Choosing moments to bound the energy of a seven-site cluster with 13 bonds in the attractive Hubbard model

The seven sites have one orbital each, and the 13 bonds are 1–2–…–7, 1–7, 2–4, 2–6, 2–7, 3–6, 3–7 and 4–7. The Hamiltonian is H = −t Σ hᵢⱼ + U Σ nᵢ↑nᵢ↓, where hᵢⱼ = Σσ (c†ᵢσ cⱼσ + h.c.) hops along a bond. Here t = −1 and U = −2, so energies are in units of |t|.

E₀ is the lowest energy of this finite lattice model with four electrons. Which of 10 families of constraints raise a lower bound on it most?

Bounds are rounded outwards (lower ones down, upper ones up), and in the table of candidates, shares between 1.5% and 2% are rounded down. Unless stated otherwise, gaps and percentages come from the printed numbers.

The one-electron levels are −2.426, −1.453, −1, 0 (twice), 0.843 and 4.036, so four free electrons close a shell below a gap of 0.453, at a total of −7.76. With the interaction, the best determinant found gives E₀ ≤ −9.1187, and a Lanczos vector of spin 0 over 441 determinants gives E₀ ≤ −9.4587. Their difference, 0.3400, serves as the correlation energy.

A ground state makes the matrix ⟨A†B⟩ positive semidefinite for A, B in any list of operators, and has ⟨A†(Σnᵢ − 4)⟩ = 0, so the least ⟨H⟩ under these conditions is a lower bound. The first list has 1, cᵢσ, nᵢ, nᵢ↑nᵢ↓, cᵢ↑cᵢ↓, the spins Sᵢ and their adjoints. Averaging over spin rotations and the four permutations of the sites that preserve H leaves 92 unknown moments, and the bound is −11.7589, which up to rounding is the free value plus U for two pairs. No state has the optimal moments found. They make site 2 empty, single and double with probabilities p₀ = 0.777, p₁ = 0.000 and p₂ = 0.223, for which Cauchy–Schwarz limits √(⟨h₁₂⟩² + ⟨h₂₃⟩² + ⟨h₂₄⟩² + ⟨h₂₆⟩² + ⟨h₂₇⟩²) to √(8p₁)(√p₀ + √p₂) = 0.00, yet they have √(0.983² + 0.723² + 0.458² + 0.458² + 0.893²) = 1.64.

At site 3 the equations of motion are
  [c₃↑, H] = c₂↑ + c₄↑ + c₆↑ + c₇↑ − 2n₃↓c₃↑,
  [n₃↓c₃↑, H] = −2n₃↓c₃↑ + (n₃↓c₂↑ − S⁻₃c₂↓ + c†₂↓c₃↑c₃↓) + (n₃↓c₄↑ − S⁻₃c₄↓ + c†₄↓c₃↑c₃↓) + (n₃↓c₆↑ − S⁻₃c₆↓ + c†₆↓c₃↑c₃↓) + (n₃↓c₇↑ − S⁻₃c₇↓ + c†₇↓c₃↑c₃↓).
They suggest some of these 10 candidates, each taken together with adjoints, spin-rotated images and i ↔ j:
- Hubbard operators: nᵢ↓cᵢ↑ on the 7 sites
- bond hops: c†ᵢσ cⱼσ′ on the 13 bonds
- spin-dressed electrons: Sᶻᵢcⱼ↑ + S⁻ᵢcⱼ↓ on the 13 bonds
- pair-dressed holes: c†ⱼ↓cᵢ↑cᵢ↓ on the 13 bonds
- electron triples: cᵢ↑cᵢ↓cⱼ↑ on the 13 bonds
- distant charge dressings: nᵢcₖ↑ on the 7 pairs i, k two bonds apart
- distant pair dressings: c†ₖ↓cᵢ↑cᵢ↓ on the 7 pairs i, k two bonds apart
- two-site density matrices: ρ ⪰ 0 on the 13 bonds
- three-site density matrices: ρ ⪰ 0 on the 24 connected triples
- stationarity conditions: ⟨[H, A†B]⟩ = 0, true of any eigenstate, for A and B of the form cᵢ↑ or nᵢ↓cᵢ↑

Each round tries every candidate left. The table gives the share of the remaining gap that it closes, and the best is kept. A row ends when its family is kept. We stop after six rounds. Figures for sets whose bounds aren't printed use unrounded values.

candidate | round 1 | round 2 | round 3 | round 4 | round 5 | round 6
Hubbard operators | 87%
bond hops | 82% | 27% | 46%
spin-dressed electrons | 54% | 38% | 39% | 29%
pair-dressed holes | 0% | 25% | 42% | 27% | 54%
electron triples | 0% | 0% | 3% | 5% | 14% | 19%
distant charge dressings | 0% | 11% | 8% | 7% | 16% | 25%
distant pair dressings | 0% | 8% | 13% | 9% | 18% | 32%
two-site density matrices | 45% | 39% | 0% | 0% | 0% | 0%
three-site density matrices | 79% | 57%
stationarity conditions | 0% | 1.7% | 10% | 15% | 18% | 13%

round | added | moments | largest block | seconds for the kept set | E₀ ≥ | gap/correlation energy
1 | Hubbard operators | 126 | 10 | 0.05 | −9.7656 | 90%
2 | three-site density matrices | 718 | 10 | 0.7 | −9.5897 | 39%
3 | bond hops | 768 | 21 | 0.9 | −9.5293 | 21%
4 | spin-dressed electrons | 829 | 21 | 1.0 | −9.5087 | 15%
5 | pair-dressed holes | 950 | 32 | 1.3 | −9.4816 | 6.7%
6 | distant pair dressings | 1132 | 41 | 1.6 | −9.4743 | 4.6%

The pair-dressed holes work together with the Hubbard operators: they raise the bound by under 0.001 in round 1, but by 0.076 in round 2. Once the Hubbard operators are in, the gain from bond hops falls from 1.880 to 0.083. Leaving one family out of the final set multiplies its gap by 2.7 (Hubbard operators), 3.0 (three-site density matrices), 1.32 (bond hops), 2.3 (spin-dressed electrons), 2.7 (pair-dressed holes) and 1.47 (distant pair dressings).

Here are some uncertified moments of the optima found, beside the symmetry-averaged trial state's. Spin correlations are left out where the energy needn't fix them yet.

moment | round 1 | round 2 | round 6 | trial state
⟨n₁⟩ | 0.354 | 0.407 | 0.394 | 0.392
⟨n₂⟩ | 0.680 | 0.582 | 0.545 | 0.535
⟨n₃⟩ | 0.831 | 0.966 | 1.030 | 1.047
⟨n₄⟩ | 0.554 | 0.550 | 0.561 | 0.564
⟨n₅⟩ | 0.347 | 0.363 | 0.362 | 0.363
⟨n₁↑n₁↓⟩ | 0.079 | 0.096 | 0.087 | 0.084
⟨n₂↑n₂↓⟩ | 0.262 | 0.185 | 0.168 | 0.161
⟨n₃↑n₃↓⟩ | 0.322 | 0.352 | 0.362 | 0.361
⟨n₄↑n₄↓⟩ | 0.137 | 0.129 | 0.126 | 0.125
⟨n₅↑n₅↓⟩ | 0.067 | 0.071 | 0.062 | 0.061
⟨h₁₂⟩ | −0.715 | −0.768 | −0.740 | −0.741
⟨h₂₃⟩ | −0.502 | −0.618 | −0.613 | −0.626
⟨h₂₄⟩ | −0.529 | −0.509 | −0.487 | −0.485
⟨h₂₇⟩ | 0.201 | 0.483 | 0.488 | 0.513
⟨h₃₄⟩ | −0.608 | −0.640 | −0.696 | −0.707
⟨S₁·S₂⟩ | – | −0.059 | −0.050 | −0.050
⟨S₂·S₃⟩ | – | −0.032 | −0.041 | −0.042
⟨S₂·S₄⟩ | – | −0.026 | −0.022 | −0.022
⟨S₂·S₇⟩ | – | −0.005 | −0.011 | −0.013

The mean occupations per one-electron orbital, each rounded on its own, are:

level | round 1 | round 2 | round 6 | trial state
−2.426 | 1.915 | 1.914 | 1.912 | 1.916
−1.453 | 1.390 | 1.617 | 1.644 | 1.668
−1.000 | 0.580 | 0.341 | 0.302 | 0.279
0.000 | 0.054 | 0.054 | 0.057 | 0.056
0.843 | 0.006 | 0.016 | 0.019 | 0.018
4.036 | 0.002 | 0.005 | 0.009 | 0.009

With the multipliers checked in interval arithmetic, the families kept give −9.4743 ≤ E₀ ≤ −9.4587. For other values of U, here is the bracket with the first list and Hubbard operators, and the share of it that one more family closes.

U | −8 | 1 | 2 | 4 | 8 | 16
E₀ ≤ | −18.541 | −7.233 | −6.864 | −6.412 | −6.075 | −5.834
E₀ ≥ | −19.237 | −7.330 | −7.147 | −6.979 | −6.870 | −6.807
bond hops | 17% | 23% | 22% | 20% | 25% | 28%
spin-dressed electrons | 26% | 78% | 67% | 58% | 62% | 64%
pair-dressed holes | 23% | 25% | 20% | 16% | 11% | 6%
electron triples | 0% | 0% | 0% | 0% | 0% | 0%
distant charge dressings | 5% | 24% | 22% | 20% | 23% | 23%
distant pair dressings | 5% | 9% | 5% | 5% | 3% | 2%
two-site density matrices | 40% | 7% | 6% | 5% | 7% | 10%
three-site density matrices | 68% | 60% | 57% | 50% | 52% | 50%
stationarity conditions | 6% | 2% | 3% | 5% | 6% | 4%